Quantum energy of scalar vibrations on the triangular lattice at T = 1/8

The infinite triangular lattice has a site at each integer (r₁,r₂). Bonds join sites that differ by (1,0), (0,1) or (1,−1). Each site has one displacement u, with mass 1. Bonds have energy ½κ(u − u′)², with κ = 1 on every bond. With ħ and Boltzmann's constant 1, bound W, the excess of the quantum over the classical mean energy per mode.

Bounds are rounded outwards (lower ones down, upper ones up), and the gaps between them come from the printed numbers.

W is the mean of g = T(y coth y − 1), y = 4√x, over the eigenvalues x = ω² of D, the matrix of force constants. As a sum of 2Tx/(x + ν²) over Matsubara frequencies ν, g(x) has derivatives of alternating sign. The largest absolute row sum of D is 12, so x ≤ 12.

Summing the squares in a row of Dᵏ gives the diagonal of D²ᵏ.
D²: 6² + 6×1² = 42; D⁴: 42² + 6×10² + 6×2² + 6×1² = 2394; D⁶: 312² + 6×87² + 6×30² + 6×12² + 12×3² + 6×1² = 149136; D⁸: 2394² + 6×732² + 6×336² + 6×106² + 12×56² + 6×12² + 6×6² + 12×4² + 6×1² = 9729882.

For k = 0, 1, …, the moments mₖ = ⟨xᵏ⟩ begin 1, 6, 42, 312, 2394, 18756, 149136, 1199232. The means of (12 − x)xᵏ begin 6, 30, 192, 1350, 9972, 75936.

A Gauss, Radau or Lobatto rule replaces the spectrum by a few weighted nodes with the same moments up to order K, fixing none, one or both ends of x's range as nodes. The others are the roots of a polynomial that is orthogonal under the weight which vanishes at those ends. The rule integrates a Hermite interpolant of g, whose remainder has one sign, so rules with a node at 0 give lower bounds and the others upper bounds.
K = 1: Lobatto gives (1/2) g(0) + (1/2) g(12), so W ≥ 0.803.
   Gauss gives g(6), so W ≤ 1.100.
K = 2: Radau gives (1/7) g(0) + (6/7) g(7), so W ≥ 1.026.
   Radau gives (6/7) g(5) + (1/7) g(12) ≈ 0.851 + 0.230, so W ≤ 1.081.
K = 3: Lobatto gives (7/64) g(0) + (375/448) g(32/5) + (3/56) g(12) ≈ 0 + 0.954 + 0.086, so W ≥ 1.040.
   Gauss, from the roots of x² − 10x + 18, gives 0.3110 g(5 − √7) + 0.68898 g(5 + √7) ≈ 0.1997 + 0.8664, so W ≤ 1.067.
K = 4: Radau, from the roots of 3x² − 35x + 89, gives (5/89) g(0) + 0.353542 g((35 − √157)/6) + 0.590278 g((35 + √157)/6) ≈ 0 + 0.297895 + 0.756897, so W ≥ 1.0547.
   Radau, from the roots of 7x² − 65x + 101, gives 0.25917 g((65 − √1397)/14) + 0.725632 g((65 + √1397)/14) + (5/329) g(12) ≈ 0.14963 + 0.89042 + 0.02442, so W ≤ 1.0645.
K = 5: Lobatto, from the roots of 101x² − 1110x + 2559, gives (241/5118) g(0) + 0.3085 g(3.291) + 0.6390 g(7.699) + (41/7566) g(12) ≈ 0 + 0.2413 + 0.8066 + 0.0087, so W ≥ 1.0566.
   Gauss, from the roots of 5x³ − 72x² + 285x − 246, gives 0.1487 g(1.193) + 0.36018 g(5.0669) + 0.4911 g(8.140) ≈ 0.06265 + 0.36036 + 0.63918, so W ≤ 1.0622.
K = 6: Radau, from the roots of 41x³ − 669x² + 3254x − 4349, gives (131/4349) g(0) + 0.188687 g(2.1908) + 0.362155 g(5.8509) + 0.419036 g(8.2755) ≈ 0 + 0.1161 + 0.3927 + 0.5503, so W ≥ 1.0591.
   Radau, from the roots of 241x³ − 3287x² + 12034x − 9211, gives 0.128850 g(1.03662) + 0.325579 g(4.61736) + 0.5439 g(7.985) + 0.0016727 g(12) ≈ 0.049526 + 0.309105 + 0.700482 + 0.002688, so W ≤ 1.0619.

Gaps are relative to the last row's midpoint, W ≈ 1.06, and some odd K are skipped.
K | W ≥ | W ≤ | gap/W
6 | 1.0591 | 1.0619 | 0.26%
7 | 1.0595 | 1.0612 | 0.16%
8 | 1.06020 | 1.06107 | 0.082%
10 | 1.06052 | 1.06082 | 0.028%
12 | 1.06062 | 1.06073 | 0.010%
14 | 1.060657 | 1.060693 | 0.0034%
16 | 1.060668 | 1.060682 | 0.0013%
18 | 1.0606728 | 1.0606773 | 0.00042%
20 | 1.0606742 | 1.0606759 | 0.00016%
These rules and 20 exact moments took 0.1 s. The Wigner–Kirkwood series begins 4 − 448/15 + 106496/315 − 311296/75 ≈ −3838, with growing terms. Over a range of T, K = 8 gives:
T | W ≥ | W ≤
1/2 | 0.721518 | 0.721519
1/4 | 0.938901 | 0.938966
1/8 | 1.06020 | 1.06107
1/16 | 1.1215 | 1.1235
1/32 | 1.1521 | 1.1548

The derivatives of √x and ln x alternate too, so the K = 20 rules put the zero-point energy per mode at 1.18503 ≤ ⟨ω⟩/2 ≤ 1.18530. For the classical free energy T⟨ln(ω/T)⟩ they give only the upper bound 0.3611, since the lower rule has a node at ω = 0.